Magnetization steps of spins 1 on a polyhedron of 2 triangles, 6 quadrilaterals and 6 pentagons

All 18 sites have spin s = 1. H = Σ J Sᵢ·Sⱼ over 30 bonds:
J = 1 on the path 1–2–…–15, 1–6, 1–14, 2–5, 2–17, 3–12, 4–8, 4–11, 6–15, 7–9, 10–13, 10–15, 12–18, 14–16, 16–17, 16–18, 17–18
Bound the lowest energy E(S) of each total spin. With M the total Sᶻ, which M are provably the ground state's in H − hM?

Bounds on E(S) are rounded outwards (lower ones down, upper ones up), and the largest ε is rounded up. Gaps come from the printed bounds.

The polarized state has E(18) = 30×1 = 30. A magnon Σ uᵢS⁻ᵢ lowers this by ε if εuᵢ = Σⱼ J sⱼ(uᵢ − uⱼ). Here Σⱼ J sⱼ is 3 on {1,3,5,7,8,9,11,13,15,16,17,18} and 4 on {2,4,6,10,12,14}, which leads to ε(ε − 3)⁴(ε − 5)²(ε² − 8ε + 9)(ε³ − 8ε² + 17ε − 8)(ε³ − 11ε² + 35ε − 29)² = 0. The largest ε is the top root of ε² − 8ε + 9, just under 6.6458. With each spin split into 2s spins 1/2, magnons are bosons whose hard cores and SᶻSᶻ repulsion (J > 0) only raise the energy, so E(18 − k) ≥ 30 − 6.6458k, and ε is the saturation field.

For S = 5, split H − (4/3)M into solvable pieces and their symmetry images, whose minima add up to a lower bound. S(A) sums the spins on the sites A, and a ⊗ b → c gives the sizes of two spins and of their sum. M′ is a piece's own M:
  (1/3) S₂·S₁₇ − (1/3)M′ is least at 1 ⊗ 1 → 0: (1/3)×(−2) − (1/3)×0 = −2/3; likewise S₄·S₈, S₆·S₇, S₉·S₁₀, S₁₂·S₁₈ and S₁₄·S₁₆
  (1/6) S₂·S(1,3) − (1/3)M′ is least at 1 ⊗ 2 → 1: (1/6)×(−3) − (1/3)×1 = −5/6; likewise S₄·S(5,11), S₆·S(5,15), S₁₀·S(11,15), S₁₂·S(3,13) and S₁₄·S(1,13)
  (2/3) S₂·S(1,3,5,17) is least at 1 ⊗ 4 → 3: (2/3)×(−5) = −10/3 [6 images]
  (1/2) S(7,8,9)² − M′ is least at spin 0: (1/2)×0 − 1×0 = 0; likewise S(16,17,18)²
  (1/6) S(1,5)·S(2,6) − (1/3)M′ is least at 2 ⊗ 2 → 1: (1/6)×(−5) − (1/3)×1 = −7/6 [6 images]
Bonds in several pieces get their full J: 2/3 + 2×1/6 = 1 on 1–2, 1–6; 2/3 + 1/3 = 1 on 2–17 (and bonds equivalent by symmetry). The pieces' fields total 4×1/3 = 4/3 on 1…6, 10…15; 1 + 1/3 = 4/3 on 7, 8, 9, 16, 17, 18. Subtract the squares' s(s+1) terms, 6. The sum is −6×2/3 − 6×5/6 − 6×10/3 − 6×7/6 − 6 = −42, so at M = S, E(S) ≥ −42 + (4/3)S.

A moment bound minimizes ⟨H⟩ requiring only ⟨O†O⟩ ≥ 0 for spin polynomials O of a given degree, and that S² acts as S(S+1) in the moments used. From degree 2 it also uses two facts about a sector's lowest state: ⟨[H, Sᵢ·Sⱼ×Sₖ]⟩ = 0, and ⟨[O, [H, O]]⟩ ≥ 0 for O = Σ c Sᵢ·Sⱼ. At S = 5 the sizes are 21 (<0.1 s) and 1116 (4 s) moments. Certified bounds on E(S), with the pieces retuned for each S:
S | multiplets | magnons ≥ | pieces ≥ | degree 1 ≥ | degree 2 ≥ | trial ≤
17 | 17 | 23.354 | 23.000 | 0.050 | 23.075 | 23.355
16 | 153 | 16.708 | 16.000 | −5.479 | 16.622 | 17.048
15 | 951 | 10.062 | 9.000 | −10.658 | 10.621 | 11.169
14 | 4539 | 3.416 | 3.000 | −15.515 | 5.056 | 5.718
13 | 17,595 | −3.229 | −3.000 | −20.047 | −0.097 | 0.691
12 | 57,324 | −9.875 | −9.000 | −24.255 | −4.866 | −3.926
11 | 160,548 | −16.521 | −14.000 | −28.140 | −9.267 | −8.157
10 | 392,598 | −23.167 | −19.000 | −31.701 | −13.307 | −12.036
9 | 847,382 | −29.813 | −23.000 | −34.939 | −16.985 | −15.598
8 | 1,626,322 | −36.458 | −27.000 | −37.852 | −20.297 | −18.866
7 | 2,787,966 | −43.104 | −31.000 | −40.442 | −23.227 | −21.874
6 | 4,276,350 | −49.750 | −34.000 | −42.708 | −25.738 | −24.720
5 | 5,860,206 | −56.396 | −35.334 | −44.561 | −27.785 | −26.698
4 | 7,131,024 | −63.042 | −36.000 | −45.829 | −29.354 | −28.444
3 | 7,596,144 | −69.687 | −36.000 | −46.533 | −30.438 | −29.303
2 | 6,857,307 | −76.333 | −36.000 | −46.693 | −31.043 | −29.910
1 | 4,805,595 | −82.979 | −36.000 | −46.317 | −31.173 | −29.983
0 | 1,730,787 | −89.625 | −36.000 | −45.001 | −30.749 | −29.959

Relative to the spectrum's width, about 30 + 29.983 = 59.983, the worst gaps to the trial energies are 99.5% for magnons (at S = 0), 15% for pieces (at S = 6), 39% for degree 1 (at S = 17) and 2.4% for degree 2 (at S = 8).

M = S is lowest wherever its trial energy − hS is below the lower bound − hS′ of every other spin S′. That proves no step below saturation.